The one-dimensional soft-Coulomb model of [Be–H–H]³⁺

Three electrons on a continuous line repel by w(r) = 1/√(r² + 2.25), in atomic units. Fixed nuclei of charges 4, 1 and 1 at x = −2.5, −0.5 and 2.5 attract each with v(x) = −4/√((x + 2.5)² + 2.25) − 1/√((x + 0.5)² + 2.25) − 1/√((x − 2.5)² + 2.25). E is the lowest doublet. Nuclear repulsion is not included.

Bounds, including those on v and orbital energies, are rounded outwards (lower ones down, upper ones up). Gaps come from the printed numbers.

Cutting the line at ±11 with Neumann conditions can only lower E, and v ≥ −0.632 outside. With one, two or three electrons out there, their repulsion dropped and the rest bounded as below, the energy is at least −5.163 − 0.632 = −5.795, −2.856 − 2 × 0.632 = −4.120 or −3 × 0.632 = −1.896. So a lower bound for |x| < 11 holds on the whole line, up to −5.795.

At the nuclei, v(−2.5) = −8/3 − 1/√6.25 − 1/√27.25 = −3.258, v(−0.5) = −4/√6.25 − 2/3 − 1/√11.25 = −2.565 and v(2.5) = −4/√27.25 − 1/√11.25 − 2/3 = −1.731. Inside the cuts, orbitals 1 to 5 have energies of at least −2.856, −2.201, −1.765, −1.460, −1.180. Dropping w gives E ≥ −2 × 2.856 − 2.201 = −7.913.

A preliminary trial state gives E ≤ −6.54. Bazley's inequality w ≥ P[P(w + c)⁻¹P]⁻¹P − c holds for any projection P and shift c > 0. If P keeps the orbital products with energy under the cutoff −6.54 + 3c, all others stay at or above −6.54, and a finite matrix gives the bound. Projected singly, the pairs in the orbitals (1,1,2), even or odd under exchange, would trade means for harmonic means:
pair | number | ⟨w⟩ | 1/⟨1/(w + 0.2)⟩ − 0.2
(1,1) even | 1 | 0.557 | 0.540
(1,2) odd | 1.5 | 0.463 − 0.058 ≈ 0.405 | 0.387
(1,2) even | 0.5 | 0.463 + 0.058 ≈ 0.521 | 0.496
First order is about −7.913 + 0.557 + 1.5 × 0.405 + 0.5 × 0.521 ≈ −6.488. The cutoff −5.94 keeps 23 doublets and gives −6.553. The best trial state's main configurations in the first eight orbitals have these uncertified weights.
orbitals | energy | in that matrix's lowest state | in the best trial state
(1,1,2) | −2 × 2.856 − 2.201 = −7.913 | 0.8799 | 0.8770
(1,1,3) | −2 × 2.856 − 1.765 = −7.477 | 0.0661 | 0.0671
(1,1,4) | −2 × 2.856 − 1.460 = −7.172 | 0.0335 | 0.0341
(1,2,3) | −2.856 − 2.201 − 1.765 = −6.822 | 0.0174 | 0.0179
(1,2,4) | −2.856 − 2.201 − 1.460 = −6.517 | 0.0011 | 0.0012
(1,1,5) | −2 × 2.856 − 1.180 = −6.892 | 0.0009 | 0.0010
(1,2,2) | −2.856 − 2 × 2.201 = −7.258 | 0.0005 | 0.0005
all others | – | 0.0006 | 0.0012

Rayleigh–Ritz with walls at ±11 gives upper bounds, and gaps are relative to w's effect, 1.36.
c | cutoff | Neumann states | lower | upper | gap | time
0.2 | −5.94 | 23 | −6.5525 | −6.5474 | 0.38% | 30 ms
0.5 | −5.04 | 70 | −6.5493 | −6.5481 | 0.088% | 40 ms
1 | −3.54 | 278 | −6.54854 | −6.54833 | 0.015% | 70 ms
2 | −0.54 | 1442 | −6.548398 | −6.548382 | 0.0012% | 1.2 s
So −6.548398 ≤ E ≤ −6.548382. Removing electrons in turn (the least spin is lowest, by Lieb–Mattis) leaves [Be–H–H]⁴⁺ in [−5.16300, −5.16299], costing 1.385382 to 1.385408, then [Be–H–H]⁵⁺ in [−2.85554, −2.85553], costing 2.30745 to 2.30747.

Moving the three nuclei gives:
spacings | nuclear repulsion | that plus E
1, 2 | 4w(1) + w(2) + 4w(3) = 3.8114 | [−3.34490, −3.34482]
1.5, 2.5 | 4w(1.5) + w(2.5) + 4w(4) = 3.1649 | [−3.67092, −3.67086]
2, 3 | 4w(2) + w(3) + 4w(5) = 2.6644034 | [−3.883995, −3.883978]
2.5, 3.5 | 4w(2.5) + w(3.5) + 4w(6) = 2.2814 | [−4.02026, −4.02008]
3.5, 4.5 | 4w(3.5) + w(4.5) + 4w(8) = 1.7527 | [−4.16564, −4.16546]
The total falls at each step outwards.